Casimir bounds for Fe₁₅ as a 15-site fragment of the face-centred cubic lattice

All 15 sites are Fe³⁺ (s = 5/2). H = Σ J Sᵢ·Sⱼ over 28 bonds (model values, cm⁻¹):
J = 20 on 1–3, 1–5, 1–7, 1–8, 2–4, 2–6, 2–7, 2–9, 3–8, 4–9, 5–7, 5–11, 5–13, 6–7, 6–12, 6–14, 8–13, 9–14, 11–13, 12–14
J = 10 on 7–8, 7–9, 7–13, 7–14, 8–10, 9–10, 13–15, 14–15
Bound E₀, the lowest of its 4.7×10¹¹ energies, by splitting H into solvable pieces.

Bounds are rounded outwards (lower ones down, upper ones up). Gaps, the slack and its shares come from the printed numbers.

If H is a sum of pieces, E₀ is at least the sum of their lowest eigenvalues. S(A) sums the spins on the sites A, so S(A)² = Σ s(s+1) + 2Σ Sᵢ·Sⱼ. Two such spins of sizes a and b, coupled to c (written a ⊗ b → c), have S(A)·S(B) = [c(c+1) − a(a+1) − b(b+1)]/2. Images are under the 4 symmetries generated by (1 2)(3 4)(5 6)(8 9)(11 12)(13 14) and (1 5)(2 6)(3 11)(4 12)(8 13)(9 14)(10 15).

Minimizing each bond, E₀ ≥ −20×20×(5/2)×(5/2 + 1) − 8×10×(5/2)×(5/2 + 1) = −4200. That would need S₇·S(1,2,5,6,8,9,13,14) = −8×8.75 = −70, below its minimum −52.5.

A star is a site with some of its neighbours. A linear program shares the couplings among stars:
  10 S₇·S(1,2,5,6,8,9,13,14) ≥ −10×(5/2)×(20 + 1) = −525
  10 S₁·S(3,5,7,8) ≥ −10×(5/2)×(10 + 1) = −275; likewise S₂·S(4,6,7,9), S₅·S(1,7,11,13) and S₆·S(2,7,12,14)
  10 S₈·S(1,3,10,13) ≥ −10×(5/2)×(10 + 1) = −275; likewise S₉·S(2,4,10,14), S₁₃·S(5,8,11,15) and S₁₄·S(6,9,12,15)
  10 S₃·S(1,8) ≥ −10×(5/2)×(5 + 1) = −150; likewise S₄·S(2,9), S₁₁·S(5,13) and S₁₂·S(6,14)
Pairs in several pieces get their full J: 2×10 = 20 on 1–3, 1–5, 1–7, 1–8, 3–8, 8–13 (and pairs equivalent by symmetry). So E₀ ≥ −525 − 4×275 − 4×275 − 4×150 = −3325. No weights do better: ⟨Sᵢ·Sⱼ⟩ = −7.5 on 1–3, 3–8, 8–10; −6.875 on 1–5, 1–7; −6.25 on 1–8, 7–8, 8–13 (and images) obeys all such inequalities at this energy. But it makes S(1,3,8)² = 26.25 + 2×(−2×7.5 − 6.25) = −16.25, below its minimum 0.75.

Adding triangles:
  10 S(1,3,8)² ≥ 10×(1/2)×(3/2) = 7.5; likewise S(2,4,9)², S(5,11,13)² and S(6,12,14)²
  10 S(1,5,7)² ≥ 10×(1/2)×(3/2) = 7.5; likewise S(2,6,7)²
  5 S(7,8,13)² ≥ 5×(1/2)×(3/2) = 3.75; likewise S(7,9,14)²
  5 S₈·S(10,13) ≥ −5×(5/2)×(5 + 1) = −75; likewise S₉·S(10,14), S₁₃·S(8,15) and S₁₄·S(9,15)
  5 S₁₀·S(8,9) ≥ −5×(5/2)×(5 + 1) = −75; likewise S₁₅·S(13,14)
Pairs in several pieces get their full J: 2×5 = 10 on 8–10; 10 + 2×5 = 20 on 8–13 (and pairs equivalent by symmetry). Subtract the squares' s(s+1) terms, 210×8.75 = 1837.5. So E₀ ≥ 4×7.5 + 2×7.5 + 2×3.75 − 4×75 − 2×75 − 1837.5 = −2235. Bicliques such as S(1,13)·S(5,7,8) gain nothing.

S(A)², S(B)² and S(A)·S(B) commute, so mixed pieces are solvable too, bonded or not:
  7.9 S₈·S(1,3,7,10,13) + 1.05 S(1,3,7,10,13)² is least at 5/2 ⊗ 17/2 → 6: 7.9×(−23.75) + 1.05×80.75 = −102.8375 [4 images]
  10 S₁·S(3,5,7,8) + 2.15 S(3,5,7,8)² is least at 5/2 ⊗ 5 → 5/2: 10×(−15) + 2.15×30 = −85.5 [4 images]
  −2.1 S(1,3)·S(8,10,13) + 0.775 S(1,3)² + S(8,10,13)² is least at 5 ⊗ 9/2 → 19/2: −2.1×22.5 + 0.775×30 + 24.75 = 0.75 [4 images]
  −4.3 S(1,7)·S(11,13) + 1.8 S(1,7)² + 1.775 S(11,13)² is least at 5 ⊗ 5 → 10: −4.3×25 + 1.8×30 + 1.775×30 = −0.25 [4 images]
  6.35 S₃·S(1,8) + 2.1 S(1,8)² is least at 5/2 ⊗ 3 → 1/2: 6.35×(−10) + 2.1×12 = −38.3 [4 images]
  −2.1 S₃·S₇ ≥ −2.1×(5/2)×(5/2) = −13.125; likewise S₄·S₇, S₇·S₁₁ and S₇·S₁₂
  −4.2 S₇·S₁₀ ≥ −4.2×(5/2)×(5/2) = −26.25; likewise S₇·S₁₅
  0.1 S₈·S₁₀ ≥ −0.1×(5/2)×(5/2 + 1) = −0.875; likewise S₉·S₁₀, S₁₃·S₁₅ and S₁₄·S₁₅
  0.2 S₈·S₁₃ ≥ −0.2×(5/2)×(5/2 + 1) = −1.75; likewise S₉·S₁₄
  −4.1 S₈·S₁₅ ≥ −4.1×(5/2)×(5/2) = −25.625; likewise S₉·S₁₅, S₁₀·S₁₃ and S₁₀·S₁₄
Pairs in several pieces get their full J: 10 + 6.35 + 2.1 + 1.55 = 20 on 1–3; 2×10 = 20 on 1–5; 10 + 4.3 + 3.6 + 2.1 = 20 on 1–7; 10 + 7.9 + 4.2 − 2.1 = 20 on 1–8; 2.1 − 2.1 = 0 on 1–10, 3–10, 3–13; 4.3 − 4.3 = 0 on 1–11; 4.3 + 2.1 − 2.1 − 4.3 = 0 on 1–13, 3–7; 7.9 + 6.35 + 4.3 + 3.55 − 2.1 = 20 on 3–8; 7.9 + 4.3 + 2.1 − 4.3 = 10 on 7–8; 2×2.1 − 4.2 = 0 on 7–10; 7.9 + 2 + 0.1 = 10 on 8–10; 2×7.9 + 2×2 + 0.2 = 20 on 8–13; 2.1 + 2 − 4.1 = 0 on 8–15 (and pairs equivalent by symmetry). Subtract the squares' s(s+1) terms, 119×8.75 = 1041.25. So E₀ ≥ −4×102.8375 − 4×85.5 + 4×0.75 − 4×0.25 − 4×38.3 − 4×13.125 − 2×26.25 − 4×0.875 − 2×1.75 − 4×25.625 − 1041.25 = −2160.3.

Any state's mean energy bounds E₀ from above. A collinear state with 2, 3, 5, 10, 13, 14 down frustrates 1–7, 1–8, 4–9, 5–13, 6–7, 6–12, 7–8, 7–9 and gives −14×125 − 6×62.5 + 2×62.5 + 6×125 = −1250. In a coupled state Sᵢ acts as gᵢS(A) (projection theorem), with g = 1 at first. Joining A to B adds the energy K times the product S(A)·S(B), where K = Σ J gᵢgⱼ over the bonds between them:
  Align S(1,2,13,14) to 10: g = 1/4.
  Align S(3,4,7,11,12) to 25/2: g = 1/5.
  Align S(5,6,8,9,15) to 25/2: g = 1/5.
  S(5,6,8,9,15) with S₁₀, 25/2 ⊗ 5/2 → 10: product (110 − 168.75 − 8.75)/2 = −33.75, K = 2×10×(1/5) = 4, energy −135; g scales by (168.75 − 33.75)/110 = 27/22 and −5/22.
  S(1,2,13,14) with S(5,6,8,9,10,15), 10 ⊗ 10 → 8: product (72 − 110 − 110)/2 = −74, K = 8×20×(27/110)×(1/4) + 2×10×(27/110)×(1/4) = 243/22, energy −8991/11; g scales by 1/2 and 1/2.
  S(1,2,5,6,8,9,10,13,14,15) with S(3,4,7,11,12), 8 ⊗ 25/2 → 9/2: product (24.75 − 72 − 168.75)/2 = −108, K = 6×20×(1/8)×(1/5) + 6×20×(27/220)×(1/5) + 2×10×(27/220)×(1/5) + 2×10×(1/8)×(1/5) = 763/110, energy −41202/55.
So E₀ ≤ −135 − 8991/11 − 41202/55 = −93582/55, with S = 9/2.

method | certified E₀ | relative gap to −1890.6
28 bonds | ≥ −4200.0 | 122%
+ 401 stars | ≥ −3325.0 | 76%
+ 12 triangles | ≥ −2235.0 | 18%
+ 20 bicliques | ≥ −2235.0 | 18%
36 pieces as above | ≥ −2160.3 | 14%
best mixed pieces found on pairs, ≤ 6 connected sites, stars or bicliques (1 s) | ≥ −2110.2 | 12%
SDP, ⟨O†O⟩ ≥ 0 for O linear in the spins (32 moments, <0.1 s) | ≥ −2318.8 | 23%
SDP, O quadratic (1485 moments, 3 s) | ≥ −1955.0 | 3.4%
collinear | ≤ −1250.0 | 34%
coupled | ≤ −1701.4 | 10%
matrix-product state (80 multiplets kept, S = 7/2, 13 s) | ≤ −1890.6 | 0

Uncertified ⟨Sᵢ·Sⱼ⟩, averaged over images, in the matrix-product state (coupled state in brackets): −4.27 (−2.68) on 1–3, −3.17 (−4.54) on 1–5, −3.65 (−2.68) on 1–7, −3.15 (−4.54) on 1–8, −3.93 (−2.68) on 3–8, −1.65 (−2.68) on 7–8, −6.61 (−5.65) on 8–10, −5.83 (−4.54) on 8–13. The last split's slack, −1890.6 + 2160.3 = 269.7, divides among its pieces by how far their means in that state (from unrounded correlations) exceed their minima:
piece | mean | minimum | share with images
−4.3 S(1,7)·S(11,13) + 1.8 S(1,7)² + 1.775 S(11,13)² | 11.7 | −0.25 | 18%
−2.1 S(1,3)·S(8,10,13) + 0.775 S(1,3)² + S(8,10,13)² | 11.2 | 0.75 | 15%
−4.2 S₇·S₁₀ | −5.7 | −26.25 | 15%
6.35 S₃·S(1,8) + 2.1 S(1,8)² | −28.5 | −38.3 | 15%
10 S₁·S(3,5,7,8) + 2.15 S(3,5,7,8)² | −76.1 | −85.5 | 14%
7.9 S₈·S(1,3,7,10,13) + 1.05 S(1,3,7,10,13)² | −95.7 | −102.8375 | 11%
−4.1 S₈·S₁₅ | −21.2 | −25.625 | 7%
−2.1 S₃·S₇ | −9.6 | −13.125 | 5%
0.2 S₈·S₁₃ | −1.2 | −1.75 | <0.5%
0.1 S₈·S₁₀ | −0.7 | −0.875 | <0.5%